⁵⁶Mn in the f7/2–p3/2 shell model with a surface delta force, spin 6

⁵⁶Mn is modelled as five protons and eleven neutrons outside an inert ⁴⁰Ca core, in the finite basis of the orbits 0f7/2 and 1p3/2 at ε = 0 and 2.1 MeV. They interact only through the surface delta force −4πA δ(Ω₁₂), with all radial integrals set to 1 and A = 0.7 MeV for pairs of isospin 0 and 0.5 MeV for isospin 1. Bound E, the lowest of the 107 levels with spin I = 6.

Bounds are rounded outwards (lower ones down, upper ones up). Gaps come from the printed numbers, and each set of other percentages is rounded to sum to 100%, counting any unlisted rest.

Diagonal elements of the interaction V, in MeV:
f7/2–f7/2, J = 0…7: −2.00, −1.47, −0.48, −0.69, −0.23, −0.66, −0.12, −1.14
f7/2–p3/2, J = 2…5: −0.96, −1.07, −0.09, −1.87 (T = 0) and −1.03, 0, −0.32, 0 (T = 1)
p3/2–p3/2, J = 0…3: −1.00, −0.84, −0.20, −0.84
Between J = 0 pairs in f7/2, p3/2, V ≈ [−2.00, −1.41; −1.41, −1.00].

Average over all determinants of protons (f7/2)⁵, neutrons (f7/2)⁸ (p3/2)³. Pair counts times means of the unrounded V, isospin 0 then 1, are 22.5·(−0.933) + 55.5·(−0.286) for f7/2–f7/2, 7.5·(−1.050) + 31.5·(−0.250) for f7/2–p3/2 and 3·(−0.333) for p3/2–p3/2. With Σε = 6.3, this centroid, taken without regard to spin, is −47.31.

H is the sum over 120 pairs of V + (ε₁ + ε₂)/15, whose lowest eigenvalues, with their (J, T), are at least −2.913 (0, 1), −2.418 (3, 0), −2.413 (5, 0), −2.199 (1, 0) and −1.592 (2, 1). So E ≥ 120·(−2.913) ≥ −349.56. By Yang's bound one pair state holds at most 16·10/(2·24) = 10/3 pairs, so filling the multiplets gives E ≥ 10·(−2.913) + (70/3)·(−2.418) + (110/3)·(−2.413) + 10·(−2.199) + 40·(−1.592) ≥ −259.70.

Minimizing ⟨H⟩ over two-body density matrices that obey necessary conditions gives a lower bound. Coupled to good angular momentum, the matrix has 30 entries, with ⟨I²⟩ = 42 (which fixes the spin only on average) and ⟨T²⟩ ≥ 12. D, Q and G require ⟨O†O⟩ ≥ 0 for O = aa, a†a† and a†a, and T1 and T2 require ⟨O†O + OO†⟩ ≥ 0 for a†a†a† and a†a†a, in blocks labelled by the rank and isospin of O. Where a row's optimum clearly violates a block not yet imposed, one is named. The last row gives up isospin averaging, to fix exactly Z = 5 valence protons.
conditions | blocks, largest size | E ≥ | gap | violated eigenvalue | time
D | 12, 3 | −210.33 | 9378% | G(1, 0): −9.7 | 20 ms
DQ | 24, 3 | −79.66 | 1781% | G(1, 0): −2.6 | 20 ms
DG | 28, 4 | −65.59 | 963% | Q(3, 0): −0.30 | 40 ms
DQG | 40, 4 | −57.22 | 476% | T2(5/2, 1/2): −0.18 | 40 ms
+T1 | 58, 12 | −56.89 | 457% | T2(5/2, 1/2): −0.13 | 90 ms
+T2 | 79, 34 | −53.79 | 277% | – | 0.3 s
+sharp Z | 86, 68 | −50.61 | 92% | – | 2 s
From above, diagonalization (334 states, 90 ms) gives −49.03. So −50.61 ≤ E ≤ −49.03 MeV, with the lower bound from the +sharp Z row, whose own certificate isn't printed. Gaps to that upper bound are shares of 1.72 MeV, the trial state's gain below the centroid.

In the trial state, the DQG certificate's squares make up its gap of 8.19 MeV (Q 58%, G 41%, D 1%). Of its 16 G blocks, these matter most. Listed, from unrounded values, are the lowest eigenvalue at the DQ optimum, the MeV lost if the block is dropped, its squares' value in the trial state, and the main transitions in its leading square.
block | eigenvalue | loss | value | transitions
(3, 0) | −2.62 | 3.3 | 1.39 | 47% p3/2→f7/2, 35% f7/2→f7/2, 14% p3/2→p3/2
(5, 0) | −0.86 | 2.5 | 1.45 | 71% p3/2→f7/2, 18% f7/2→p3/2, 11% f7/2→f7/2
(2, 0) | −1.04 | 0.54 | 0.13 | 48% p3/2→p3/2, 46% p3/2→f7/2
(1, 0) | −2.63 | 0.36 | 0.37 | 55% f7/2→f7/2, 45% p3/2→p3/2

The orbits' occupations (uncertified), and the number of pairs in the fullest J = 0 isotriplet:
optimum | f7/2 | p3/2 | pairs
DQ | 12.00 | 4.00 | 16.71
DQG | 12.00 | 4.00 | 3.15
+T1 | 11.80 | 4.20 | 3.12
+T2 | 12.24 | 3.76 | 2.25
diagonalization | 12.44 | 3.56 | 1.81

The lowest level of each of these spins, with the same H, has these two lower bounds and upper bound:
I | DQG | +T2, proton number fixed exactly | E ≤
0 | −57.94 | −51.63 | −49.27
1 | −57.92 | −51.76 | −50.02
2 | −57.88 | −51.74 | −50.21
3 | −57.80 | −51.62 | −50.20
4 | −57.66 | −51.38 | −50.15
5 | −57.47 | −51.06 | −50.21
6 | −57.22 | −50.61 | −49.03
These figures can't order I = 0, 1, 3, 4, 5 or 6 against I = 2.